TM gap above band 3 of a hexagonal photonic crystal of round rods, with plane group p31m

Light in the plane of an infinite crystal obeys −∇²E = (2πν)² εE, for the field perpendicular to the plane, where ν is 1 over the vacuum wavelength. The cell is spanned by two unit vectors 120° apart. With centres in fractional coordinates, ε = 16 in discs of radius 0.12 centred at (0, 0.4), (0.4, 0) and (0.6, 0.6); and ε = 2 elsewhere. Bound max ν₃(k) and min ν₄(k) over the Brillouin zone.

Bounds, including that on |k|, are rounded outwards (lower ones down, upper ones up). So are the percentages that bound gap/midgap, which come from the printed bounds on ν.

Wave vectors are listed in the reciprocal basis, so exp(2πi G·r) is periodic for integers G = (h, j), and |G|² = (4/3)[h² + hj + j²]. The discs fill f = 3×π×0.12²/(√3/2) ≈ 0.1567 of the cell. So ε has mean 4.194 and Fourier coefficients 14 × f F S, where F = 2J₁(x)/x at x = 2π|G| × radius, and S is the mean of exp(−2πi G·r) over the centres. These are the first few, with each entry calculated from unrounded values:

G | G² | x | F | S | coefficient
(1, 0) | 4/3 | 0.87 | 0.908 | −0.206 | −0.410
(1, 1) | 4 | 1.51 | 0.741 | −0.436 − 0.709i | −0.710 − 1.153i
(2, 0) | 16/3 | 1.74 | 0.666 | 0.539 | 0.788
(2, 1) | 28/3 | 2.30 | 0.468 | −0.064 + 0.438i | −0.065 + 0.450i
(3, 0) | 12 | 2.61 | 0.358 | 0.539 | 0.424
(2, 2) | 16 | 3.02 | 0.221 | −0.064 + 0.438i | −0.031 + 0.212i
(3, 1) | 52/3 | 3.14 | 0.182 | −0.436 − 0.709i | −0.174 − 0.283i

Write [g] for a function's matrix in the kept plane waves. Ritz's method, with [ε], gives upper bounds. By Cauchy–Schwarz, multiplication by a positive g is at least the operator that is [1/g]⁻¹ on those waves and 0 on the rest. Apply that to g = c − ε, with a constant c > 16. The omitted waves then decouple and see ε = c. So replacing [ε] by c − [1/g]⁻¹ gives lower bounds, so long as each omitted wave has |k + G|² ≥ cν².

Symmetry and time reversal leave 1/12 of the zone, a triangle with corners Γ = (0, 0), M = (1/2, 0) and K = (1/3, 1/3). There |k| ≤ 0.667, so c = (least omitted |G| − 0.667)²/0.68², rounded down, serves up to ν = 0.68. Where a coarse search puts the edges:

waves | next G² | c | ν₃ at Γ | ν₄ at M | time
13 | 16/3 | 5.83 | ≤ 0.421, no lower bound | ≤ 0.605, no lower bound | 4 ms
43 | 52/3 | 26.4 | [0.384, 0.400] | [0.548, 0.584] | 12 ms
121 | 48 | 84.7 | [0.3967, 0.3994] | [0.5741, 0.5774] | 75 ms
349 | 388/3 | 247 | [0.39869, 0.39915] | [0.57627, 0.57688] | 1.2 s

With 349 waves, the symmetry points and corners have:

k | vacuum ν² | ν₃ | ν₄
Γ | 0, 4/3 (×6) | [0.398, 0.400] | [0.636, 0.638]
M | 1/3 (×2), 1 (×2) | [0.380, 0.382] | [0.576, 0.577]
K | 4/9 (×3), 16/9 (×3) | [0.327, 0.329] | [0.590, 0.592]

The quadratic form is convex in k. So on a triangle, the top Ritz value in the centre's three lowest states is greatest at a corner, and bounds ν₃ from above. Five triangles give ν₃ ≤ 0.4043:

corners | its ν there
Γ, (1/8, 0), (1/12, 1/12) | 0.4043, 0.3970, 0.3962
(1/12, 1/12), (1/4, 0), (1/6, 1/6) | 0.3982, 0.3941, 0.3821
(1/8, 0), (1/4, 0), (1/12, 1/12) | 0.3970, 0.3912, 0.3967
(1/6, 1/6), M, K | 0.3888, 0.4021, 0.3374
(1/4, 0), M, (1/6, 1/6) | 0.3930, 0.3860, 0.3858

For ν₄, take the lower-bound form, replace it by its tangent in k at the centre, and add a large penalty, of rank three, on its own three lowest states there. The least eigenvalue is then at most ν₄², and concave in k, so it's least at a corner. Five triangles give ν₄ ≥ 0.5617:

corners | its ν there
Γ, (1/4, 0), (1/6, 1/6) | 0.6214, 0.5956, 0.5887
(1/6, 1/6), (1/3, 1/12), K | 0.5900, 0.5772, 0.5761
(1/4, 0), (1/3, 1/12), (1/6, 1/6) | 0.5950, 0.5811, 0.5946
(1/4, 0), M, (1/3, 1/12) | 0.5930, 0.5687, 0.5821
(1/3, 1/12), M, K | 0.5792, 0.5617, 0.5743

Now bisect the worst cell repeatedly, each half keeping its parent's bound if that is better.

triangles | max ν₃ ≤ | min ν₄ ≥ | gap/midgap ≥ | time
1 + 1 | 0.4668 | 0.5548 | 17.2% | 0.3 s
5 + 5 | 0.4043 | 0.5617 | 32.5% | 2.1 s
20 + 20 | 0.3992 | 0.5760 | 36.2% | 9.7 s
20 + 80 | 0.3992 | 0.5762 | 36.2% | 31 s

So 0.3992 < ν < 0.5762 has no TM mode. Conversely ν₃ ≥ 0.39869 at Γ and ν₄ ≤ 0.57688 at M, which encloses both edges and limits the ratio to 36.6%. Before rounding, the cutoff's uncertainty in those two levels makes up nearly all of the enclosures' combined width. Those two Ritz states hold 90% and 41% of their electric energy where ε = 16.

TE modes fill this gap: band 2 runs from below 0.367 at M to above 0.64 at Γ.

With 151 waves and other sizes:

radius | max ν₃ | min ν₄
0.105 | [0.423, 0.428] | [0.604, 0.608]
0.115 | [0.404, 0.409] | [0.584, 0.589]
0.125 | [0.388, 0.392] | [0.561, 0.566]
0.135 | [0.374, 0.377] | [0.536, 0.542]

Raising ε anywhere lowers every frequency, so 0.428 < ν < 0.536 stays free of TM modes even if each radius errs independently by up to 0.015.